Borromean windows of ABCD and its parts, in Gaussian wells

Particles move in the three-dimensional continuum at zero total momentum, with H = Σkᵢpᵢ² + gΣxᵢⱼ v(rᵢⱼ), p = −i∇ and v(r) = −exp(−r²). Here k = ħ²/2m is 1/5 for A, 1/3 for B, 1/2 for C and 1 for D, and x is 1 for AB, 1.1 for AC, 1.9 for AD, 0.78 for BC, 0 for BD and 1.4 for CD. For ABC, ABD, ACD, BCD and ABCD, numbered as written, bound the critical g above which H has negative spectrum. Which can be bound while none of their parts is?

Bounds are rounded outwards (lower ones down, upper ones up), which can only narrow a proved window. The table's ratios come from the printed bounds, and are also rounded outwards.

Counting nodes at zero energy shows that p² + gv first binds at g₀ ∈ [2.684, 2.6841]. So a pair binds at g₀(kᵢ + kⱼ)/x, which is in [1.431, 1.432] for AB, [1.708, 1.709] for AC, [1.695, 1.696] for AD, [2.867, 2.868] for BC and [2.875, 2.876] for CD.
If the kinetic energy T is at least Σaᵢⱼpᵢⱼ², with each pᵢⱼ conjugate to rᵢⱼ, then H ≥ 0 for g ≤ g₀ min(a/x). The naive shares (kᵢ + kⱼ)/(number of bodies − 1) drop each pair's overall motion, and Hall and Post's (kᵢ + kⱼ)(mᵢ + mⱼ)/Σm do not. Better still, take a simplex with squared edges Dᵢⱼ, put (Dⱼₗ − Dᵢₗ)/2Dᵢⱼ of each spectator's pₗ into pᵢⱼ, match T whenever pᵢ = −pⱼ and the rest vanish, and tune D until a is nearly proportional to x. Shares and their equations are exact rationals, used unrounded, and decimals of a/x are rounded down. In the other direction, a trial state has negative energy above g = ⟨T⟩/⟨−Σxv⟩.

ABC. For AB, AC and BC, the naive a/x = (4/15, 7/22, 0.5341) gives 0.715, and Hall and Post's (0.4266, 0.4454, 0.5341) gives 1.144. Edges D₁₂ = 24, D₁₃ = 35 and D₂₃ = 42 give p₁₂ = (p₁ − p₂)/2 + (7/48)p₃, p₁₃ = (p₁ − p₃)/2 + (9/35)p₂ and p₂₃ = (p₂ − p₃)/2 + (11/84)p₁. Matching needs
a₁₂ + 0.0590 a₁₃ + 0.1362 a₂₃ ≈ 0.5333
0.1254 a₁₂ + a₁₃ + 0.3981 a₂₃ ≈ 0.7
0.4171 a₁₂ + 0.5733 a₁₃ + a₂₃ ≈ 0.8333
so T ≈ 0.4553 p₁₂² + 0.5011 p₁₃² + 0.3562 p₂₃². Now a/x ≥ (0.4552, 0.4555, 0.4566), and nothing binds up to 1.221. A Gaussian with ⟨r²⟩ ≈ (2.51, 3.20, 3.94) has ⟨T⟩ ≤ 0.9654 and ⟨Σxv⟩ ≤ −0.5401, so its energy is negative from g = 1.788.

ABD. For AB and AD, the naive a/x = (4/15, 6/19) gives 0.715, and Hall and Post's (0.4740, 8/19) gives 1.130. Better, D's motion relative to AB has the kinetic coefficient 9/8, which its own pairs can share, and that holds them unbound up to g₀ × (9/8)/1.9 ≥ 1.589. So AB's bound, 1.431, applies to ABD too.

ACD. For AC, AD and CD, the naive a/x = (7/22, 6/19, 15/28) gives 0.847, and Hall and Post's (0.5568, 9/19, 0.4017) gives 1.078. Edges D₁₂ = 24, D₁₃ = 31 and D₂₃ = 41 give p₁₂ = (p₁ − p₂)/2 + (5/24)p₃, p₁₃ = (p₁ − p₃)/2 + (17/62)p₂ and p₂₃ = (p₂ − p₃)/2 + (7/82)p₁. Matching needs
a₁₂ + 0.0510 a₁₃ + 0.1719 a₂₃ ≈ 0.7
0.0851 a₁₂ + a₁₃ + 0.3427 a₂₃ ≈ 1.2
0.5017 a₁₂ + 0.5994 a₁₃ + a₂₃ ≈ 1.5
so T ≈ 0.5364 p₁₂² + 0.9220 p₁₃² + 0.6783 p₂₃². Now a/x ≥ (0.4876, 0.4852, 0.4844), and nothing binds up to 1.300. A Gaussian with ⟨r²⟩ ≈ (2.49, 2.97, 3.97) has ⟨T⟩ ≤ 1.571 and ⟨Σxv⟩ ≤ −0.8250, so its energy is negative from g = 1.905.

BCD. For BC and CD, the naive a/x = (0.5341, 15/28) gives 1.433, and Hall and Post's (0.8903, 15/28) gives 1.437. Edges D₁₂ = 39, D₁₃ = 85 and D₂₃ = 71 give p₁₂ = (p₁ − p₂)/2 − (7/39)p₃, p₁₃ = (p₁ − p₃)/2 + (16/85)p₂ and p₂₃ = (p₂ − p₃)/2 + (23/71)p₁. Matching needs
a₁₂ + 0.0972 a₁₃ + 0.0310 a₂₃ ≈ 0.8333
0.4617 a₁₂ + a₁₃ + 0.6789 a₂₃ ≈ 1.333
0.1027 a₁₂ + 0.4737 a₁₃ + a₂₃ ≈ 1.5
so T ≈ 0.7886 p₁₂² + 0.008688 p₁₃² + 1.415 p₂₃². Now a/x ≥ (1.011, 1.010), and nothing binds up to 2.710. A Gaussian with ⟨r²⟩ ≈ (2.73, 4.57, 3.19) has ⟨T⟩ ≤ 1.656 and ⟨Σxv⟩ ≤ −0.4175, so its energy is negative from g = 3.967.

ABCD. For AB, AC, AD, BC and CD, the naive a/x = (8/45, 7/33, 4/19, 0.3561, 5/14) gives 0.477, and Hall and Post's (0.3878, 0.4049, 0.3444, 0.4856, 0.2922) gives 0.784. Edges D₁₂ = 81, D₁₃ = 100, D₁₄ = 203, D₂₃ = 128, D₂₄ = 244 and D₃₄ = 241 give p₁₂ = (p₁ − p₂)/2 + (14/81)p₃ + (41/162)p₄, p₁₃ = (p₁ − p₃)/2 + (47/200)p₂ + (19/100)p₄, p₁₄ = (p₁ − p₄)/2 + (163/406)p₂ + (141/406)p₃, p₂₃ = (p₂ − p₃)/2 + (19/256)p₁ − (3/256)p₄, p₂₄ = (p₂ − p₄)/2 + (1/4)p₁ + (113/488)p₃ and p₃₄ = (p₃ − p₄)/2 + (103/482)p₁ + (58/241)p₂. Matching needs
a₁₂ + 0.0702 a₁₃ + 0.0097 a₁₄ + 0.1813 a₂₃ + (1/16) a₂₄ + 0.00073 a₃₄ ≈ 0.5333
0.1070 a₁₂ + a₁₃ + 0.0233 a₁₄ + 0.3297 a₂₃ + 0.00034 a₂₄ + 0.0820 a₃₄ ≈ 0.7
0.0610 a₁₂ + 0.0961 a₁₃ + a₁₄ + 0.0074 a₂₃ + (9/16) a₂₄ + 0.5094 a₃₄ ≈ 1.2
0.4527 a₁₂ + 0.5402 a₁₃ + 0.0029 a₁₄ + a₂₃ + 0.0721 a₂₄ + 0.0673 a₃₄ ≈ 0.8333
0.5671 a₁₂ + 0.0020 a₁₃ + 0.8127 a₁₄ + 0.2619 a₂₃ + a₂₄ + 0.5486 a₃₄ ≈ 1.333
0.0064 a₁₂ + 0.4761 a₁₃ + 0.7179 a₁₄ + 0.2384 a₂₃ + 0.5352 a₂₄ + a₃₄ ≈ 1.5
so T ≈ 0.4297 p₁₂² + 0.4737 p₁₃² + 0.8153 p₁₄² + 0.3395 p₂₃² + 0.007166 p₂₄² + 0.6016 p₃₄². Now a/x ≥ (0.4297, 0.4306, 0.4291, 0.4352, 0.4297), and nothing binds up to 1.151. A Gaussian with ⟨r²⟩ ≈ (2.31, 2.40, 3.55, 3.29, 4.92, 4.47) has ⟨T⟩ ≤ 1.930 and ⟨Σxv⟩ ≤ −1.130, so its energy is negative from g = 1.708.

Sums of correlated Gaussians (their number and time in brackets) give upper bounds. A cluster also has negative spectrum once any part of it does, which gives the better upper bound 1.432 for ABD (from AB). The last column is the critical g relative to the g at which one of the cluster's pairs first binds, so it is at most 1.
cluster | critical g ≥ | ≤, small basis | ≤, large basis | ratio
ABC | 1.221 | 1.452 (8, 0.1 s) | 1.425 (32, 0.7 s) | [0.852, 0.996]
ABD | 1.431 | 1.439 (8, 0.2 s) | 1.435 (32, 0.9 s) | [0.999, 1.000]
ACD | 1.300 | 1.559 (8, 0.2 s) | 1.535 (32, 0.9 s) | [0.766, 0.906]
BCD | 2.710 | 2.953 (8, 0.2 s) | 2.865 (32, 0.6 s) | [0.944, 1.000]
ABCD | 1.151 | 1.436 (10, 0.3 s) | 1.402 (48, 3.2 s) | [0.803, 0.980]
ABC is bound with no bound part for 1.425 < g ≤ 1.431. ABD has exactly the critical g of AB, and so no window. ACD is bound with no bound part for 1.535 < g ≤ 1.695. BCD is bound with no bound part for 2.865 < g ≤ 2.867. ABCD has negative spectrum before any pair does, but ABC is only excluded up to 1.221, so which of them binds first is undecided.